Raising a lower bound a few operators at a time: 6 electrons in 6 orbitals of formaldonitrone with its C–H5 bond stretched to 2.35 Å

Formaldonitrone (CH₃NO, SMILES C=[NH+][O-]), with its C–H5 bond stretched from 1.07 to 2.35 Å. Bond lengths in Å: C–N 1.29; N–O 1.24; C–H4 1.08. We keep 6 electrons in 6 localized RHF/6-31G* orbitals, and freeze the other 18. Filled in the mean field: 1 = σ(C–H5), 2 = σ(C–H4), 3 = π(C–N). Empty: 4 = π*(C–N–O), 5 = σ*(C–H5), 6 = σ*(C–H4).

Let a_p and b_p remove an up and a down electron from orbital p, and E_pq = a_p†a_q + b_p†b_q. Then H = Σ h_pq E_pq + ½ Σ (pq|rs) (E_pq E_rs − δ_qr E_ps) is defined by these rounded integrals, with h_pq = h_qp and (pq|rs) = (qp|rs) = (rs|pq). Any others are set to zero. That can drop small repulsion integrals, apart from their mean field, which we add to h. With that and the rounding, this H is only a model of the active space. Energies are in millihartree.
h11 = −2055, h22 = −2860, h33 = −2370, h44 = −1990, h55 = −1976, h66 = −1862, h12 = −29, h15 = −463, h16 = −14, h25 = −16, h26 = −266, h34 = −234, h56 = −3
(11|11) = 432, (11|22) = 327, (11|33) = 293, (11|44) = 294, (11|55) = 446, (11|66) = 313, (22|22) = 705, (22|33) = 377, (22|44) = 394, (22|55) = 347, (22|66) = 644, (33|33) = 518, (33|44) = 488, (33|55) = 314, (33|66) = 363, (44|44) = 495, (44|55) = 317, (44|66) = 375, (55|55) = 486, (55|66) = 333, (66|66) = 649
(12|12) = 24, (13|13) = 9, (14|14) = 12, (15|15) = 176, (16|16) = 20, (23|23) = 21, (24|24) = 32, (25|25) = 23, (26|26) = 149, (34|34) = 142, (35|35) = 9, (36|36) = 11, (45|45) = 13, (46|46) = 17, (56|56) = 18
(11|12) = 28, (11|15) = 6, (11|16) = −16, (11|25) = 24, (11|26) = 53, (11|34) = 56, (22|12) = −30, (22|15) = 134, (22|16) = 40, (22|25) = −24, (22|26) = 31, (22|34) = 103, (22|56) = −10, (33|15) = 110, (33|16) = −12, (33|26) = 71, (33|34) = −49, (33|56) = −31, (44|15) = 114, (44|26) = 77, (44|34) = −35, (44|56) = −25, (55|12) = 26, (55|16) = −20, (55|25) = 22, (55|26) = 70, (55|34) = 60, (55|56) = −7, (66|12) = −34, (66|15) = 127, (66|16) = 40, (66|25) = −23, (66|26) = −15, (66|34) = 89, (66|56) = −12
(12|15) = 9, (12|25) = 22, (12|26) = 26, (12|34) = 8, (12|56) = 7, (13|14) = 10, (13|23) = 6, (13|24) = 8, (13|35) = 9, (13|45) = 10, (14|23) = 8, (14|24) = 11, (14|35) = 9, (14|45) = 12, (14|46) = 6, (15|16) = 7, (15|25) = 9, (15|26) = 41, (15|34) = 36, (15|56) = −22, (16|26) = −25, (16|34) = 6, (16|56) = 13, (23|24) = 25, (23|36) = 13, (23|45) = 7, (23|46) = 16, (24|35) = 6, (24|36) = 15, (24|45) = 9, (24|46) = 20, (25|26) = 12, (25|34) = 6, (25|56) = 11, (26|34) = 33, (26|56) = −17, (35|45) = 10, (36|46) = 13

E₀ is the lowest energy of this finite-basis H for 6 electrons with total spin 0. ⟨H⟩ is linear in the moments γ_pq = ⟨E_pq⟩ and Γ(pq|rs) = ⟨E_pq E_rs⟩ − δ_qr γ_ps, the spin-free one- and two-electron reduced density matrices (RDMs). As H is real, we can take the state to be real, with γ_pq = γ_qp and Γ(pq|rs) = Γ(rs|pq) = Γ(qp|sr). Minimizing ⟨H⟩ over all values of the moments that meet a chosen set of necessary conditions is a semidefinite program, and gives a lower bound (the variational 2-RDM method, or bootstrap).

Our operators are the excitations E_pq, the triplet excitations M_pq = √6 b_p†a_q, the singlet pairs S_pq = b_q a_p + b_p a_q, the triplet pairs T_pq = √6 a_q a_p, the hole pairs S† and T†, and c_p = √2 a_p and c†. The square roots only clear fractions. Averaging a state over all directions of its spin leaves γ and Γ unchanged, so we always do so, for trial states too. Then γ and Γ determine the averages of our operators' products. Normal ordering gives
⟨E_pq†E_rs⟩ = δ_pr γ_qs + Γ(qp|rs)
⟨S_pq†S_rs⟩ = Γ(pr|qs) + Γ(ps|qr)
For holes, add 2δ_pq w_rs + 2δ_rs w_pq − δ_ps w_rq − δ_rq w_ps to each Γ(pq|rs), where w = δ − γ.

The N-representability conditions that we impose are:
- Sum rules, two for the number of electrons and one for the total spin: Σ γ_pp = 6, Σ_r Γ(pq|rr) = 5γ_pq and Σ_r Γ(pr|rq) = −γ_pq.
- Box bounds: 0 ≤ γ_pp ≤ 2, 0 ≤ Γ(pp|qq) ≤ 4, and any other γ is within ±1 and Γ within ±2.
- ⟨A†A⟩ ≥ 0 for each single operator A above.
- The square O†O has ⟨O†O⟩ ≥ 0 for every real combination O of the operators in a chosen basis, so that their moment matrix ⟨A†B⟩ is positive semidefinite. It has a block for each type of operator, and the constant 1 counts as type E. Complete blocks give the P (S, T), Q (S†, T†) and G (E, M) conditions.

This H is small enough to diagonalize, so we do that first. To make a trial state, we take the main kets of the exact lowest state, and optimize and round their amplitudes. This trial state, which we don't normalize, gives an upper bound. In its kets, pq creates the singlet pair a_p†b_q† + a_q†b_p†, and pp creates a_p†b_p†.
ψ = 200|11 22 33⟩ − 80|22 33 55⟩ − 35|11 22 44⟩ − 16|11 33 66⟩ + 15|22 44 55⟩ − 10|22 33 56⟩ + 7|13 22 45⟩ + 7|33 55 66⟩ + 4|11 23 46⟩ − 4|12 33 66⟩ − 3|11 33 44⟩ + 3|11 44 66⟩ − 3|15 26 33⟩ − 3|22 33 66⟩ + 2|11 23 45⟩ − 2|11 33 55⟩ − 2|11 33 56⟩ + 2|12 33 44⟩ + 2|16 33 55⟩ + 2|22 44 56⟩ − 2|23 46 55⟩ − |13 45 66⟩ + |25 33 66⟩ + |26 33 55⟩ − |44 55 66⟩
Its energy is U ≈ −9152.801, and its correlation energy, counted from its first ket, is 118. The orbitals hold 1.71, 1.98, 1.93, 0.07, 0.28 and 0.02 electrons, each rounded separately. By the gap we mean U minus the lower bound, and by a gain or loss a rise or fall of the lower bound. We also solve with complete blocks beforehand, and use that bound and E₀ to judge our progress and decide when to stop.

We start from 87 operators, and add 8 by a quick search that, after each solve, takes the candidate with the highest estimated gain per operator. That gives this basis:
Complete blocks: M, S, T, T†
Block E: E15, E26, E34, E43, E51
Block S†: S33†, S34†, S44†
The bound is then −9213.3.

At each step we look for single operators or small groups that would rule out the current minimizer, and shortlist them, mainly by cheap estimates that use ψ. We try each candidate by solving again, and keep the one that raises the bound most per operator. Those that we show or work through are picked afterwards: the winner, and a sample that favours large gains and violations. Choices are made before rounding, and ties or very near ties are broken arbitrarily. Gains, losses and computed bounds follow from the rounded gaps, so a very small gain or loss shows as zero. Moments, matrix entries, weights and other diagnostics are each rounded from unrounded values, so they can disagree in the last digits, or show as zero when small. Numbers are computed in floating point unless they are called proved. Proved bounds are rounded outwards, and the windows between them come from the printed numbers, as do percentages. By the minimizer we mean the optimal moments, taken near their analytic centre if they aren't unique.

Step 1. The gap is 60.5. We try 30 candidates.
As a check, we then solve for each operator not yet in block E, with these gains: the constant → 1.1; E11 → 0.0; E12 → 0.5; E13 → 0.0; E14 → 0.0; E16 → 0.7; E21 → 0.2; E22 → 1.6; E23 → 0.0; E24 → 0.0; E25 → 0.0; E31 → 0.0; E32 → 0.0; E33 → 1.5; E35 → 0.0; E36 → 0.0; E41 → 0.0; E42 → 0.0; E44 → 1.3; E45 → 0.0; E46 → 0.0; E52 → 0.4; E53 → 0.0; E54 → 0.0; E55 → 0.1; E56 → 0.0; E61 → 0.7; E62 → 7.5; E63 → 0.0; E64 → 0.0; E65 → 0.1; E66 → 0.5.
The best of these is also the best of our candidates. We keep E62, which moves an electron from σ(C–H4) to σ*(C–H4).

The dual solution is a certificate: it writes ⟨H⟩ as the bound plus nonnegative terms, such as weighted squares. A term's slack is its value in ψ, so the slacks add up to the gap and show where the bound, or ψ, falls short. In a tight certificate, an operator's square can therefore have a large weight only if the operator nearly annihilates ψ. A certificate's split into squares isn't unique, so squares that we quote in different places can come from different splits. If a square averages to −v at the minimizer, forcing it up to zero should raise the bound by about kv²/2, where k is its stiffness. A new operator often gains more than that, since it allows other squares too. One extra solve gives the stiffness of every square: 1/k = gᵀ(∇²Φ)⁻¹g, where g is the gradient of that average with respect to the independent moments, and Φ = −μ Σ log det is the interior-point solver's barrier, summed over the blocks and scalar inequalities, at the central path's point with μ = gap/200.

Step 2. The gap is 53.0. We try 30 candidates, and show 9.
Terms with most slack, taking at most one from each block: the square of M21 − 0.94 M55 − 0.76 M66 − 0.57 M44 + … with weight 31 has 8; the square of S66 − 0.71 S26 + 0.36 S44 + 0.33 S16 + … with weight 79 has 8.
(a) The minimizer has Γ(22|22) = 1.73 (1.98 in ψ). For A = S22† and B = S34†,
⟨A†A⟩ = 4 − 4γ22 + 2Γ(22|22) = 0
⟨A†B⟩ = 2Γ(23|24) = −0.08, ⟨B†B⟩ = 2 − γ33 − γ44 + Γ(33|44) + Γ(34|43) = 0.01
So O = A + 0.9B has ⟨O†O⟩ = −0.14, against 0.031 in ψ.
Adding S22† would give the enlarged matrix the lowest eigenvalue −0.19, whose eigenvector's square has stiffness 230, which suggests a gain of 4.2. It gains 3.3.
(b) The minimizer has Γ(13|53) = −0.14 (0.00 in ψ; coefficient 18 in ⟨H⟩, counting every term with this moment), Γ(33|33) = 1.78 (1.93 in ψ), γ55 = 0.41 (0.28 in ψ), γ11 = 1.63, γ33 = 1.84, Γ(11|55) = 0.10 and Γ(15|51) = −0.06. For O = S15† + 0.7 S33†,
⟨O†O⟩ = [2 − γ11 − γ55 + Γ(11|55) + Γ(15|51)] + 0.49[4 − 4γ33 + 2Γ(33|33)] + 2.8Γ(13|53) = 0.00 + 0.10 − 0.39 = −0.29, against 0.068 in ψ.
Adding S15† would give eigenvalue −0.26 and stiffness 140, so we expect 4.7. It gains 3.0.
(c) The minimizer has Γ(11|34) = 0.14 (0.00 in ψ; coefficient 112 in ⟨H⟩) and Γ(22|22) = 1.73 (1.98 in ψ). For A = E11, B = E22, C = E34 and D = E55,
⟨A†A⟩ = γ11 + Γ(11|11) = 3.11
⟨A†B⟩ = Γ(11|22) = 3.107, ⟨B†B⟩ = γ22 + Γ(22|22) = 3.60
⟨A†C⟩ = Γ(11|34) = 0.137, ⟨B†C⟩ = Γ(22|34) = −0.034, ⟨C†C⟩ = γ44 + Γ(34|43) = 0.17
⟨A†D⟩ = Γ(11|55) = 0.100, ⟨B†D⟩ = Γ(22|55) = 0.684, ⟨C†D⟩ = Γ(34|55) = 0.04, ⟨D†D⟩ = γ55 + Γ(55|55) = 0.75
So O = A − B − 0.9C + 0.8D has ⟨O†O⟩ = −0.19, against 0.11 in ψ.
Adding E11, E22 and E55 would give eigenvalue −0.19 and stiffness 360, so we expect 6.5. They gain 13.8, and separately they gain 0.0, 1.2 and 0.0.
Gains from other candidates: the constant → 0.9; E11 and E22 → 4.5; E44 → 1.3; S11† → 1.3; S11†, S22† and S55† → 11.2; S55† → 1.7.
We keep E11, E22 and E55. To see why E11 and E22 go together, note that E11|11 22 33⟩ = E22|11 22 33⟩. So this ket of ψ is annihilated by E11 − E22. Its square averages to 0.59 in ψ, against 3.4 for E11 alone. The new certificate has E22 in the square of E15 + 0.72 E22 − 0.69 E11 + 0.45 E51 + …, with weight 83, and its cross terms with E22 supply 173 of the coefficient 268 of Γ(15|22) in ⟨H⟩.

Step 3. The gap is 39.2. We try 27 candidates, and show 8.
Slack in each block or other part of the certificate, leaving out any that rounds to zero: E 5.7, M 16.1, S 11.2, S† 0.2, T 2.2, T† 3.8.
The off-diagonal moments that lower the minimizer's energy most, relative to ψ, are Γ(15|33) = −0.10 (0.00 in ψ; coefficient 220 in ⟨H⟩), Γ(15|22) = −0.07 (0.00 in ψ; coefficient 268 in ⟨H⟩) and Γ(26|26) = −0.28 (−0.16 in ψ; coefficient 149 in ⟨H⟩).
The minimizer has Γ(33|33) = 1.87 (1.93 in ψ) and Γ(13|13) = −0.07 (0.00 in ψ; coefficient 9 in ⟨H⟩). For A = S33†, B = S11† and C = S44†,
⟨A†A⟩ = 4 − 4γ33 + 2Γ(33|33) = 0.153
⟨A†B⟩ = 2Γ(13|13) = −0.139, ⟨B†B⟩ = 4 − 4γ11 + 2Γ(11|11) = 0.59
⟨A†C⟩ = 2Γ(34|34) = −0.754, ⟨B†C⟩ = 2Γ(14|14) = 0.00, ⟨C†C⟩ = 4 − 4γ44 + 2Γ(44|44) = 3.76
So O = A + 0.2B + 0.2C has ⟨O†O⟩ = −0.030, against 0.025 in ψ.
Adding S11† would give eigenvalue −0.029 and stiffness 180, so we expect 0.1. It gains 0.2. The new minimizer satisfies this square mainly by moving Γ(13|13) from −0.069 to −0.017.
Other candidates:
add | lowest eigenvector of the enlarged matrix | eigenvalue −v | eigenvector's square in ψ | k | kv²/2 | gain
1 | 0.4 E15 − 0.4 E11 − 0.4 E55 + 0.6 + … | −0.021 | 0.0069 | 12000 | 2.6 | 5.4
E21 | 0.7 E26 + 0.4 E21 − 0.3 E22 + 0.3 E11 + … | −0.013 | 0.019 | 3000 | 0.3 | 0.6
E25 | 0.6 E26 + 0.5 E15 + 0.5 E25 + 0.3 E51 + … | −0.015 | 0.021 | 840 | 0.1 | 0.3
E56 | 0.4 E55 + 0.4 E26 − 0.4 E22 − 0.4 E56 + … | −0.0056 | 0.010 | 2300 | <0.1 | 0.1
E66 | 0.5 E66 + 0.4 E22 − 0.4 E11 − 0.4 E55 + … | −0.058 | 0.0091 | 1200 | 2.0 | 3.8
S15† | 0.7 S33† + 0.7 S15† + 0.1 S44† + … | −0.17 | 0.005 | 130 | 1.9 | 1.5
S16† | 0.9 S33† − 0.3 S16† + 0.2 S44† − 0.09 S34† | −0.031 | 0.024 | 260 | 0.1 | 0.3
We keep the constant.

Step 4. The gap is 33.8. We try 27 candidates, and show 10.
(a) The minimizer has Γ(13|53) = −0.067 (0.00 in ψ; coefficient 18 in ⟨H⟩), γ55 = 0.343 (0.28 in ψ), γ11 = 1.661, γ33 = 1.903, Γ(11|55) = 0.037, Γ(15|51) = −0.026 and Γ(33|33) = 1.88. For O = S15† + 0.6 S33†,
⟨O†O⟩ = [2 − γ11 − γ55 + Γ(11|55) + Γ(15|51)] + 0.36[4 − 4γ33 + 2Γ(33|33)] + 2.4Γ(13|53) = 0.007 + 0.053 − 0.161 = −0.101, against 0.052 in ψ.
Adding S15† would give eigenvalue −0.12 and stiffness 86, so we expect 0.6. It gains 0.6.
(b) The minimizer has Γ(22|22) = 1.86 (1.98 in ψ) and Γ(12|52) = −0.05 (0.00 in ψ; coefficient 44 in ⟨H⟩). For A = S22†, B = S15† and C = S66†,
⟨A†A⟩ = 4 − 4γ22 + 2Γ(22|22) = 0
⟨A†B⟩ = 2Γ(12|52) = −0.10, ⟨B†B⟩ = 2 − γ11 − γ55 + Γ(11|55) + Γ(15|51) = 0.01
⟨A†C⟩ = 2Γ(26|26) = −0.53, ⟨B†C⟩ = 2Γ(16|56) = 0.01, ⟨C†C⟩ = 4 − 4γ66 + 2Γ(66|66) = 3.83
So O = A + 0.7B + 0.1C has ⟨O†O⟩ = −0.20, against 0.011 in ψ.
Adding S15†, S22† and S66† would give eigenvalue −0.21 and stiffness 180, so we expect 4.0. They gain 6.9, and separately they gain 0.6, 1.3 and 0.1.
Gains from other candidates: E13 and E54 → 0.5; E16 → 1.5; E25 → 0.3; E56 → 0.3; E66 → 4.9; S15† and S22† → 3.7; S22† → 1.3; S25† → 0.3.
We keep E66, which counts the electrons in σ*(C–H4). The sum E22 + E66 counts the electrons in σ(C–H4) and σ*(C–H4) together, and that number fluctuates much less than its parts: its variance is 0.0076 in ψ, against 0.036 for E66 alone. The new certificate has E66 in the square of E22 + 0.94 E66 + 0.51 E55 − 3.03 + …, with weight 187.

Step 5. The gap is 28.89. We try 27 candidates, and show 9.
(a) The minimizer has Γ(12|52) = −0.050 (0.00 in ψ; coefficient 44 in ⟨H⟩), Γ(22|22) = 1.928 (1.98 in ψ), γ55 = 0.34 (0.28 in ψ), γ11 = 1.66, γ22 = 1.952, Γ(11|55) = 0.03 and Γ(15|51) = −0.02. For O = S15† + 0.8 S22†,
⟨O†O⟩ = [2 − γ11 − γ55 + Γ(11|55) + Γ(15|51)] + 0.64[4 − 4γ22 + 2Γ(22|22)] + 3.2Γ(12|52) = 0.010 + 0.031 − 0.160 = −0.119, against 0.030 in ψ.
Adding S15† and S22† would give eigenvalue −0.19 and stiffness 140, so we expect 2.5. They gain 3.00, and separately they gain 0.55 and 1.09.
(b) The minimizer has Γ(16|34) = −0.284 (0.00 in ψ; coefficient 12 in ⟨H⟩), γ33 = 1.91, γ44 = 0.096, Γ(16|43) = −0.01, Γ(16|61) = −0.02, Γ(34|34) = −0.373 and Γ(34|43) = −0.010. For O = E34 + 0.2 E43 + 0.2 E61,
⟨O†O⟩ = [γ44 + Γ(34|43)] + 0.04[γ33 + Γ(34|43)] + 0.04[γ11 + Γ(16|61)] + 0.4Γ(34|34) + 0.4Γ(16|34) + 0.08Γ(16|43) = 0.086 + 0.076 + 0.066 − 0.149 − 0.114 − 0.001 = −0.036, against 0.072 in ψ.
Adding E61 would give eigenvalue −0.055 and stiffness 580, so we expect 0.88. It gains 2.94.
(c) The minimizer has Γ(33|33) = 1.897 (1.928 in ψ) and Γ(13|13) = −0.06 (0.00 in ψ; coefficient 9 in ⟨H⟩). For A = S33†, B = S11† and C = S44†,
⟨A†A⟩ = 4 − 4γ33 + 2Γ(33|33) = 0.157
⟨A†B⟩ = 2Γ(13|13) = −0.118, ⟨B†B⟩ = 4 − 4γ11 + 2Γ(11|11) = 0.63
⟨A†C⟩ = 2Γ(34|34) = −0.747, ⟨B†C⟩ = 2Γ(14|14) = −0.01, ⟨C†C⟩ = 4 − 4γ44 + 2Γ(44|44) = 3.80
So O = A + 0.2B + 0.2C has ⟨O†O⟩ = −0.013, against 0.025 in ψ.
Adding S11† would give eigenvalue −0.012 and stiffness 190, so we expect 0.01. It gains 0.03.
Gains from other candidates: E16 → 2.39; E65 → 1.23; S11†, S22† and S55† → 3.67; S12† → 0.04; S15† → 0.55; S16† → 0.16.
We keep E61, which moves an electron from σ(C–H5) to σ*(C–H4).

Step 6. The gap is 25.95. We try 25 candidates, and show 10.
Terms with most slack: the square of M25 − M66 − 0.81 M55 + 0.72 M21 + … with weight 18 has 4.5; the square of S44 + 0.85 S66 + 0.84 S34 − 0.61 S26 + … with weight 25 has 3.5.
Off the diagonal, the energy is lowered most by Γ(15|22) = −0.035 (0.000 in ψ; coefficient 268 in ⟨H⟩), Γ(26|26) = −0.22 (−0.16 in ψ; coefficient 149 in ⟨H⟩), γ34 = 0.015 (0.000 in ψ; coefficient −468 in ⟨H⟩) and Γ(15|33) = −0.025 (0.000 in ψ; coefficient 220 in ⟨H⟩).
add | eigenvector | −v | in ψ | k | kv²/2 | gain
E16 | 0.7 E34 + 0.6 E16 − 0.2 E15 − 0.3 + … | −0.016 | 0.0040 | 840 | 0.11 | 1.39
E25 | 0.6 E25 + 0.6 E34 + 0.2 E11 + 0.2 E55 + … | −0.029 | 0.0077 | 510 | 0.21 | 0.57
E33 | 0.6 E22 + 0.4 E66 + 0.4 E15 − 0.3 E33 + … | −0.010 | 0.015 | 2000 | 0.10 | 0.60
E65 | 0.5 E11 + 0.5 E55 − 0.4 E15 + 0.2 E65 + … | −0.0084 | 0.0033 | 13000 | 0.46 | 1.31
S11†, S15†, S22†, S55† | 0.5 S33† + 0.5 S22† + 0.5 S11† + 0.3 S15† + … | −0.32 | 0.027 | 91 | 4.7 | 5.61
S15† | 0.7 S15† + 0.7 S33† + 0.1 S44† + … | −0.12 | 0.005 | 94 | 0.68 | 0.60
S15†, S22† | 0.6 S15† + 0.6 S33† + 0.5 S22† + 0.1 S44† + … | −0.19 | 0.017 | 130 | 2.3 | 2.73
S15†, S22†, S66† | 0.6 S22† + 0.6 S33† + 0.6 S15† + 0.1 S44† + … | −0.21 | 0.013 | 150 | 3.3 | 4.19
S22† | 0.7 S22† + 0.7 S33† + 0.2 S44† + 0.2 S34† | −0.078 | 0.028 | 290 | 0.88 | 1.04
S25† | 0.7 S34† + 0.6 S25† − 0.3 S33† − 0.05 S44† | −0.030 | 0.0061 | 760 | 0.34 | 0.51
We keep S11†, S15†, S22† and S55†. Note that S11†|22 33 55⟩ = S55†|11 22 33⟩. These kets have amplitudes −80 and 200 in ψ, so they cancel in S11† + 0.4 S55†. Its square averages to 0.019 in ψ, against 0.57 for S11† alone. The new certificate has S55† in the square of S22† + 0.61 S15† + 0.48 S11† + 0.22 S55† + …, with weight 18, and its cross terms with S55† supply 16 of the coefficient 23 of Γ(25|25) in ⟨H⟩.

Step 7. The gap is 20.34. We try 20 candidates, and show 9.
(a) The minimizer has Γ(11|22) = 3.32 (3.39 in ψ) and Γ(13|23) = −0.013 (0.003 in ψ; coefficient 12 in ⟨H⟩). For A = S33†, B = S12† and C = S44†,
⟨A†A⟩ = 4 − 4γ33 + 2Γ(33|33) = 0.151
⟨A†B⟩ = 2Γ(13|23) = −0.026, ⟨B†B⟩ = 2 − γ11 − γ22 + Γ(11|22) + Γ(12|21) = 0.039
⟨A†C⟩ = 2Γ(34|34) = −0.72, ⟨B†C⟩ = 2Γ(14|24) = −0.16, ⟨C†C⟩ = 4 − 4γ44 + 2Γ(44|44) = 3.82
So O = A + 0.9B + 0.2C has ⟨O†O⟩ = −0.057, against 0.0048 in ψ.
Adding S12† would give eigenvalue −0.051 and stiffness 450, so we expect 0.59. It gains 1.02.
(b) The minimizer has Γ(24|24) = −0.13 (−0.02 in ψ; coefficient 32 in ⟨H⟩) and Γ(22|22) = 1.951 (1.979 in ψ). For A = S22†, B = S33†, C = S44† and D = S66†,
⟨A†A⟩ = 4 − 4γ22 + 2Γ(22|22) = 0.052
⟨A†B⟩ = 2Γ(23|23) = 0.028, ⟨B†B⟩ = 4 − 4γ33 + 2Γ(33|33) = 0.151
⟨A†C⟩ = 2Γ(24|24) = −0.26, ⟨B†C⟩ = 2Γ(34|34) = −0.72, ⟨C†C⟩ = 4 − 4γ44 + 2Γ(44|44) = 3.82
⟨A†D⟩ = 2Γ(26|26) = −0.44, ⟨B†D⟩ = 2Γ(36|36) = −0.15, ⟨C†D⟩ = 2Γ(46|46) = 0.05, ⟨D†D⟩ = 4 − 4γ66 + 2Γ(66|66) = 3.90
So O = A + 0.7B + 0.2C + 0.1D has ⟨O†O⟩ = −0.056, against 0.019 in ψ.
Adding S66† would give eigenvalue −0.048 and stiffness 1900, so we expect 2.2. It gains 1.80.
Gains from other candidates: E13, E31 and E54 → 0.29; E13, E36 and E54 → 0.26; E21 → 0.31; E33 → 0.22; E44 → 0.22; E56 → 0.52; E65 → 1.35.
We keep S66†, which puts a singlet pair into σ*(C–H4). Note that S22†|11 33 66⟩ = S66†|11 22 33⟩. These kets have amplitudes −16 and 200 in ψ, so they cancel in S22† + 0.08 S66†. Its square averages to 0.0025 in ψ, against 0.029 for S22† alone. The new certificate has S66† in the square of S22† + 0.26 S15† + 0.25 S33† + 0.11 S66† + …, with weight 47, and its cross terms with S66† supply 5.3 of the coefficient 11 of Γ(36|36) in ⟨H⟩.

Step 8. The gap is 18.54. We try 19 candidates, and show 6.
Terms with most slack: the square of M26 + 0.52 M34 + 0.33 M44 − 0.3 M21 + … with weight 54 has 1.9; the square of E26 + 0.84 E15 + 0.6 E34 + 0.43 E51 + … with weight 105 has 1.8; the square of S34 + 0.91 S44 + 0.44 S15 + 0.31 S55 + … with weight 27 has 1.6.
Off the diagonal, the energy is lowered most by Γ(15|22) = −0.033 (0.000 in ψ; coefficient 268 in ⟨H⟩), Γ(26|26) = −0.20 (−0.16 in ψ; coefficient 149 in ⟨H⟩), Γ(15|33) = −0.024 (0.000 in ψ; coefficient 220 in ⟨H⟩) and γ34 = 0.010 (0.000 in ψ; coefficient −468 in ⟨H⟩).
add | eigenvector | −v | in ψ | k | kv²/2 | gain
E16 | 0.6 E16 + 0.5 E34 − 0.4 E15 − 0.3 E26 + … | −0.018 | 0.0037 | 1000 | 0.16 | 0.93
E25 | 0.7 E25 + 0.5 E34 + 0.2 E15 + 0.2 E11 + … | −0.042 | 0.013 | 400 | 0.35 | 1.24
E44 | 0.5 E15 + 0.4 E22 − 0.4 E55 + 0.1 E44 + … | −0.0020 | 0.0073 | 8000 | 0.02 | 0.09
E52 | 0.8 E34 + 0.4 E26 + 0.2 E15 + 0.1 E52 + … | −0.016 | 0.018 | 1100 | 0.14 | 1.03
E65 | 0.5 E11 + 0.5 E55 − 0.4 E66 + 0.2 E65 + … | −0.0092 | 0.0036 | 14000 | 0.59 | 1.30
S12† | 0.7 S12† + 0.6 S33† + 0.3 S11† + 0.3 S15† + … | −0.070 | 0.010 | 390 | 1.0 | 1.09
We keep E65, which moves an electron from σ*(C–H5) to σ*(C–H4).

Step 9. The gap is 17.24. We try 18 candidates, and show 10.
Slack by part: E 2.8, M 7.7, S 3.9, S† 0.9, T 0.5, T† 1.4.
(a) The minimizer has Γ(22|22) = 1.959 (1.979 in ψ) and Γ(25|26) = −0.07 (−0.01 in ψ; coefficient 24 in ⟨H⟩). For A = S22†, B = S56†, C = S66† and D = S44†,
⟨A†A⟩ = 4 − 4γ22 + 2Γ(22|22) = 0.0550
⟨A†B⟩ = 2Γ(25|26) = −0.140, ⟨B†B⟩ = 2 − γ55 − γ66 + Γ(55|66) + Γ(56|65) = 1.68
⟨A†C⟩ = 2Γ(26|26) = −0.400, ⟨B†C⟩ = −2γ56 + 2Γ(56|66) = −0.07, ⟨C†C⟩ = 4 − 4γ66 + 2Γ(66|66) = 3.91
⟨A†D⟩ = 2Γ(24|24) = −0.194, ⟨B†D⟩ = 2Γ(45|46) = 0.01, ⟨C†D⟩ = 2Γ(46|46) = 0.03, ⟨D†D⟩ = 4 − 4γ44 + 2Γ(44|44) = 3.82
So O = A + 0.1B + 0.1C + 0.05D has ⟨O†O⟩ = −0.0080, against 0.019 in ψ.
Adding S56† would give eigenvalue −0.021 and stiffness 1700, so we expect 0.37. It gains 0.56.
(b) The minimizer has Γ(13|23) = −0.016 (0.003 in ψ; coefficient 12 in ⟨H⟩) and Γ(14|24) = −0.09 (−0.02 in ψ; coefficient 22 in ⟨H⟩). For A = S12†, B = S33† and C = S44†,
⟨A†A⟩ = 2 − γ11 − γ22 + Γ(11|22) + Γ(12|21) = 0.03
⟨A†B⟩ = 2Γ(13|23) = −0.032, ⟨B†B⟩ = 4 − 4γ33 + 2Γ(33|33) = 0.15
⟨A†C⟩ = 2Γ(14|24) = −0.17, ⟨B†C⟩ = 2Γ(34|34) = −0.72, ⟨C†C⟩ = 4 − 4γ44 + 2Γ(44|44) = 3.82
So O = A + B + 0.2C has ⟨O†O⟩ = −0.087, against 0.0056 in ψ.
Adding S12† would give eigenvalue −0.070 and stiffness 410, so we expect 1.0. It gains 1.18.
Gains from other candidates: E12 → 0.50; E13, E31 and E54 → 0.25; E16 → 0.71; E21 → 1.01; E25 → 1.02; E52 → 1.00; S16† → 0.15; S26† → 0.08.
We keep S12†, which puts a singlet pair into σ(C–H5) and σ(C–H4). Since S12† puts an electron into the nearly full σ(C–H4), it nearly annihilates ψ, and its square averages to only 0.0047 there. The new certificate has S12† in the square of S12† + 0.52 S15† − 0.32 S22† + 0.18 S33† + …, with weight 38, and its cross terms with S12† supply 39 of the coefficient 48 of Γ(11|25) in ⟨H⟩.

Step 10. The gap is 16.06. We try 17 candidates, and show 6.
add | eigenvector | −v | in ψ | k | kv²/2 | gain
E16 | 0.7 E16 + 0.6 E34 − 0.2 E55 − 0.2 E11 + … | −0.024 | 0.0053 | 600 | 0.17 | 0.75
E25 | 0.7 E25 + 0.5 E34 + 0.3 E15 + 0.2 E51 + … | −0.039 | 0.012 | 380 | 0.29 | 0.90
E31, E45 | 0.9 E31 + 0.5 E45 | −0.024 | 0.051 | 450 | 0.13 | 0.14
E52 | 0.8 E34 + 0.5 E26 + 0.3 E15 + 0.09 E52 + … | −0.015 | 0.017 | 1100 | 0.12 | 0.94
S25† | 0.6 S25† + 0.5 S34† + 0.4 S12† + 0.4 S15† + … | −0.024 | 0.0077 | 1600 | 0.46 | 0.79
S56† | 0.7 S22† + 0.6 S11† + 0.3 S12† + 0.1 S56† + … | −0.028 | 0.013 | 1300 | 0.51 | 0.91
We keep E52, which moves an electron from σ(C–H4) to σ*(C–H5).

Step 11. The gap is 15.12. We try 16 candidates, and show 8.
(a) The minimizer has γ44 = 0.084 (0.067 in ψ) and Γ(24|53) = −0.009 (0.001 in ψ; coefficient 12 in ⟨H⟩). For A = S34† and B = S25†,
⟨A†A⟩ = 2 − γ33 − γ44 + Γ(33|44) + Γ(34|43) = 0.000
⟨A†B⟩ = Γ(23|54) + Γ(24|53) = −0.018, ⟨B†B⟩ = 2 − γ22 − γ55 + Γ(22|55) + Γ(25|52) = 0.021
So O = A + 0.6B has ⟨O†O⟩ = −0.014, against 0.0072 in ψ.
Adding S25† would give eigenvalue −0.023 and stiffness 1500, so we expect 0.40. It gains 0.66.
(b) The minimizer has Γ(23|46) = −0.054 (−0.022 in ψ; coefficient 32 in ⟨H⟩), γ33 = 1.918 (1.934 in ψ), γ44 = 0.08, Γ(23|32) = −1.909 and Γ(46|64) = −0.01. For O = E23 + 0.6 E64,
⟨O†O⟩ = [γ33 + Γ(23|32)] + 0.36[γ44 + Γ(46|64)] + 1.2Γ(23|46) = 0.009 + 0.025 − 0.065 = −0.031, against 0.018 in ψ.
Adding E23 and E64 would give eigenvalue −0.022 and stiffness 2600, so we expect 0.63. They gain 0.90, though neither helps alone.
(c) The minimizer has Γ(16|34) = −0.06 (0.00 in ψ; coefficient 12 in ⟨H⟩) and Γ(15|43) = 0.067 (0.034 in ψ; coefficient 72 in ⟨H⟩). For A = E16, B = E34, C = E15 and D = E43,
⟨A†A⟩ = γ66 + Γ(16|61) = 0.013
⟨A†B⟩ = Γ(16|43) = −0.005, ⟨B†B⟩ = γ44 + Γ(34|43) = 0.079
⟨A†C⟩ = γ56 + Γ(15|61) = 0.037, ⟨B†C⟩ = Γ(15|43) = 0.067, ⟨C†C⟩ = γ55 + Γ(15|51) = 0.29
⟨A†D⟩ = Γ(16|34) = −0.062, ⟨B†D⟩ = Γ(34|34) = −0.356, ⟨C†D⟩ = Γ(15|34) = −0.12, ⟨D†D⟩ = γ33 + Γ(34|43) = 1.91
So O = A + B − 0.3C + 0.2D has ⟨O†O⟩ = −0.031, against 0.0085 in ψ.
Adding E16 would give eigenvalue −0.022 and stiffness 610, so we expect 0.15. It gains 0.76.
Gains from other candidates: E12 → 0.63; E21 → 0.70; E23, E32 and E64 → 1.08; E25 → 0.52; S26† → 0.51.
We keep E16, which moves an electron from σ*(C–H4) to σ(C–H5). Since E16 takes an electron from the nearly empty σ*(C–H4), it nearly annihilates ψ, and its square averages to only 0.0086 there. The new certificate has E16 in the square of E26 − 0.83 E66 − 0.39 E16 + 1.43 + …, with weight 114, and its cross terms with E16 supply 74 of the coefficient 80 of Γ(16|66) in ⟨H⟩.

In tables, O combines the new operators, and perhaps some already in the basis, so that its square has a negative average at the minimizer.

Steps 12 to 22, showing only what we keep:
step | gap | add | O | ⟨O†O⟩ | in ψ | gain
12 | 14.36 | E21 | E21 − 0.8 E66 + 0.7 E11 − 0.7 E22 + 0.7 E55 + 0.3 E65 | −0.025 | 0.010 | 0.90
13 | 13.46 | E56 | E34 + 0.4 E56 + 0.3 E16 − 0.2 E15 + 0.18 E43 + 0.03 E61 | −0.0031 | 0.0086 | 0.92
14 | 12.54 | E25 | E25 + 0.8 E11 − 0.8 E22 + 0.7 E55 − 0.7 E66 + 0.2 E65 | −0.016 | 0.014 | 0.71
15 | 11.83 | E12 | E34 + 0.6 E26 − 0.2 E15 + 0.2 E43 + 0.15 E12 + 0.08 E62 | −0.0038 | 0.010 | 0.34
16 | 11.49 | S26† | S34† + 0.9 S26† + 0.3 S11† + 0.12 S55† | −0.0061 | 0.0071 | 0.32
17 | 11.17 | E23, E64 | E23 + 0.6 E64 | −0.019 | 0.018 | 0.54
18 | 10.63 | E13, E54 | E54 + 0.5 E13 | −0.042 | 0.065 | 0.78
19 | 9.85 | S25† | S34† + 0.8 S25† | −0.025 | 0.011 | 0.35
20 | 9.50 | E32 | E23 + 0.4 E64 − 0.3 E32 | −0.0065 | 0.017 | 0.33
21 | 9.17 | E46 | E23 − 0.9 E46 − 0.6 E32 + 0.5 E64 | −0.015 | 0.030 | 0.20
22 | 8.97 | E24 | E54 + 0.9 E24 + 0.5 E13 | −0.029 | 0.067 | 0.16

With 29 operators added, the bound is −9161.61 and the gap is 8.81. We stop here, because little is left to gain in this way.

To judge what completing one block would gain, we can add up kv²/2 over the negative eigenvectors that it would have at the last minimizer:
block | lowest eigenvalue | Σ kv²/2 | gain
E | −0.026 | 0.36 | 0.82
S† | −0.0094 | 0.10 | 0.26
Completing every block, which gives all of P, Q and G, would leave a gap of 7.71. Adding the T1 and T2 conditions as well, ⟨O†O + OO†⟩ ≥ 0 for every cubic O, would leave 1.238.

To see which of the first 18 choices still matter, we take each out of the final basis in turn:
operators | gain when added | loss if removed now
E62 | 7.5 | 8.41
E11, E22, E55 | 13.8 | 8.44
1 | 5.4 | 3.72
E66 | 4.9 | 2.53
E61 | 2.94 | 1.73
S11†, S15†, S22†, S55† | 5.61 | 6.05
S66† | 1.80 | 0.77
E65 | 1.30 | 1.45
S12† | 1.18 | 0.70
E52 | 0.94 | 0.63
E16 | 0.76 | 1.57
E21 | 0.90 | 0.98
E56 | 0.92 | 0.59
E25 | 0.71 | 0.84
E12 | 0.34 | 0.45
S26† | 0.32 | 0.31
E23, E64 | 0.54 | 1.44
E13, E54 | 0.78 | 1.06

A cheaper search takes the candidate with the highest score per operator at each step, without trying the others. Let −v be the lowest eigenvalue that the candidate's block would have at the minimizer, and s the average in ψ of that eigenvector's square. To offset the factors √6, we divide the violations in blocks M, T and T† by 3 before comparing them. From the same start, each score picks up to 13 operators, and stops sooner if it finds no candidate that fits. These are its picks, and the gap after each:
By the violation v: S15† → 57.3; S22† → 52.5; S11† and S55† → 38.4; S66† → 34.5; S12† → 32.8; E16 → 32.2; E62 → 26.04; S56† → 24.00; S25† → 22.66; E11 and E22 → 20.64; E55 → 19.69.
By the relative violation v/(v + s): S15† → 57.3; S22† → 52.5; S12† → 52.2; S26† → 49.8; S25† → 47.4; S66† → 42.0; E62 → 35.6; E16 → 35.0; S16† → 33.8; E25 → 33.7; S11† and S55† → 21.99; S56† → 20.68.
By their product v²/(v + s): S15† → 57.3; S11† and S55† → 41.8; S22† → 38.4; S66† → 34.5; S12† → 32.8; S25† → 31.5; S56† → 29.67; E16 → 29.06; E62 → 22.66; E11, E22 and E55 → 19.69.
By the estimate kv²/2, capped at gap × v/(v + s): E62 → 53.0; S15† → 50.0; S22† → 44.1; S11† and S55† → 31.2; S66† → 28.33; S12† → 26.74; S56† → 25.02; E61 → 23.84; S25† → 22.32; E11, E22 and E55 → 19.22.
The search above left 17.24 after 13 operators.

The sum-of-squares certificate for the conditions that we chose, rounded to rational numbers and verified in exact arithmetic, proves E₀ ≥ −9161.62. These are some of its main squares:
weight | operator | slack
390 | E26 − 0.25 E66 − 0.21 E22 + 0.49 + … | 0.5
217 | E66 + 0.95 E22 + 0.57 E34 − 2.67 + … | 0.6
157 | E55 + 0.98 E11 − 0.62 E15 − 1.9 + … | 0.5
89 | E15 + 0.42 E51 + 0.38 E34 + 0.32 E21 + … | 0.4
47 | M34 + 0.27 M33 − 0.18 M43 − 0.16 M66 + … | 0.4
13 | M15 − 0.47 M11 − 0.39 M51 − 0.3 M16 + … | 0.1
The sum E22 + E66 counts the electrons in σ(C–H4) and σ*(C–H4) together, and that number fluctuates much less than its parts: its variance is 0.0076 in ψ, against 0.032 for E22 alone.

With the trial state, we have proved −9161.62 ≤ E₀ ≤ −9152.80, a window of 8.82, or 7.5% of ψ's correlation energy. Our earlier diagonalization gave E₀ ≈ −9153.89, so the lower bound is off by 7.73 and the upper by 1.09.